The dipole moment μ_z of 3-borylfuran from energy bounds alone

3-Borylfuran, C₄H₅BO, is the planar ring O–CH–C(BH₂)–CH–CH, numbered 1 to 5 in that order, with B6 on C3. The ring atoms lie on a circle in the yz plane, with z pointing from its centre to O1 and numbers increasing from +z towards +y, and outside bonds are radial (120° angles within substituents). It has O1–C2 = 1.33, C2–C3 = 1.39, C3–C4 = 1.45, C4–C5 = 1.37, C5–O1 = 1.35, C3–B6 = 1.53, C–H = 1.09 and B–H = 1.19 Å. Ĥ is the Coulomb Hamiltonian of 6 π electrons (36 more are frozen) in 6 orbitals: π₁² π₂² π₃² of Hartree–Fock (RHF) in cc-pVDZ, and the 3 virtual π combinations closest to the STO-3G space. Its rounded integrals define a finite-basis problem, not the continuum one. Energies are in mEh, with totals counted from E(RHF) = −253.901 Eh. The Fock levels are π₁ −649 (64% on O1), π₂ −397 (36% on C3), π₃ −325 (37% on C5), π₄ 171 (58% on B6), π₅ 270 (41% on C5) and π₆ 405 (40% on C3). Percentages are uncertified weights of orbitals on atoms and, below, of vectors in excitations i → a of the RHF determinant (only the largest are listed).

ψ is the lowest of 175 ¹A′ states (in Cs), and A is the dipole moment μ_z, Σqz over all charges q, about the centre of nuclear charge (in D). Operators are projected on these states. Enclose ⟨A⟩ in ψ from the concavity of the lowest energy of Ĥ + λA, using a sharp floor under the second level and these trial states, found anew at each λ in fixed orbitals: configuration interaction truncated by excitation rank. Bounds are rounded outwards. Widths are taken from the printed bounds; other table entries, intermediate steps and diagnostics use unrounded values.

As exceptions, the worked example's bounds on ⟨A⟩, its δ, each λ* and ratios quoted in the text come from the printed numbers. The Ritz bound U is rounded up, and Temple's L down.

Shell by shell, RHF gives 12.177 (frozen electrons) − 2×5.409 (π₁) + 2×0.769 (π₂) − 2×1.133 (π₃) ≈ 0.63. A's spectrum lies between A₋ = −15.4 and A₊ = 41.4. With ψ as a trial state, the lowest ¹A′ level of Ĥ + λ(A − 0.6) obeys E₀(λ) ≤ E₀(0) + λ(⟨A⟩ − 0.6). So ⟨A⟩ is enclosed by a Ritz bound U ≥ E₀(0) and Temple's L = E − σ²/(β − E) ≤ E₀(±λ), where E and σ are a trial state's mean energy and spread. β is the second level (at λ = 0, 59% π₃ → π₄) rounded down, and is proved by an untimed Cholesky factorization after lifting the lowest state. λ is in mEh per D.

CISDT (120 functions) has U = −47.22. At λ = 10, L = −55.257 − 42.286²/(238 + 55.257) ≈ −61.36, so ⟨A⟩ ≥ 0.6 + (−61.36 + 47.22)/10 ≈ −0.9. At λ = −10, L = −55.221 − 40.088²/(191 + 55.221) ≈ −61.75, so ⟨A⟩ ≤ 0.6 + (−47.22 + 61.75)/10 ≈ 2.1.
λ | E | σ | β | L | ⟨A⟩
−50 | −320.27 | 53.4 | −186 | −341.47 | ≤ 6.5
−20 | −83.67 | 39.0 | 126 | −90.92 | ≤ 2.8
−10 | −55.22 | 40.1 | 191 | −61.75 | ≤ 2.1
−5 | −48.98 | 41.4 | 217 | −55.43 | ≤ 2.3
−2 | −47.42 | 42.1 | 228 | −53.85 | ≤ 4.0
0 | −47.22 | 42.4 | 233 | −53.65 | –
2 | −47.66 | 42.7 | 237 | −54.05 | ≥ −2.9
5 | −49.45 | 42.8 | 239 | −55.79 | ≥ −1.2
10 | −55.26 | 42.3 | 238 | −61.36 | ≥ −0.9
20 | −76.51 | 38.7 | 222 | −81.54 | ≥ −1.2
50 | −207.38 | 20.0 | 132 | −208.56 | ≥ −2.7

Summed over excited states, the uncertified curvature −E₀″(0) is χ = 2×1.41²/282 (59% π₃ → π₄) + 2×3.49²/320 (63% π₂ → π₄) + 2×1.57²/411 (36% π₂ → π₅) + 2×2.41²/469 (25% π₂ → π₅) + … ≈ 0.157. If the uncertainty δ = U − L(0) = 6.43 and χ stayed constant, ±λ would give a width of 2δ/λ + χλ, which is least, 2.8, at λ* = √(12.86/0.157) ≈ 9.1. Of the actual 3.0, rounding aside, about 55% comes from curvature, 37% from the errors of L and the rest from the error of U. Upper bounds E cannot replace L: doing so at λ = ±0.1 would claim [0.5300, 0.5459], and miss the true 0.5234.

For each trial space, trying round λ in a range set by λ*, the excitation gap and A's spread, and with the width in units of 0.107, the distance from RHF's 0.630 to the uncertified true 0.523:
trial | dimension | ms each | δ | λ* | best λ tried | lower | upper | width
RHF | 1 | <0.1 | 170 | 47 | ±20 | −13 | 24 | 350
CISD | 55 | 0.2 | 7.6 | 9.8 | ±10 | −1.2 | 2.5 | 35
CISDT | 120 | 0.4 | 6.4 | 9.1 | ±10 | −0.9 | 2.1 | 28
CISDTQ | 165 | 0.8 | 0.012 | 0.39 | ±0.5 | 0.46 | 0.59 | 1.2
CISDTQ5 | 174 | 0.9 | 0.0028 | 0.19 | ±0.2 | 0.494 | 0.554 | 0.56

From CISDT to CISDTQ5, δ shrinks 2300-fold and the width 50-fold. The RHF value, 0.63004, is first excluded by CISDTQ, and CISDTQ5 proves that correlation in this space lowers ⟨A⟩ by 0.076 to 0.137 D. ⟨A⟩ is positive, as CISDTQ is the first to prove. Of the uncertified shift, −0.107, changes of occupation (chiefly π₂ −0.039, π₃ −0.069, π₄ +0.034, π₅ +0.059 and π₆ +0.027) supply 0.305. The other −0.412 is off-diagonal, A_pq times the density matrix, with its largest terms from π₄–π₆ (2×3.51×(−0.0219) ≈ −0.15), π₄–π₅ (2×3.42×(−0.0172) ≈ −0.12) and π₁–π₂ (2×2.86×(−0.0106) ≈ −0.061).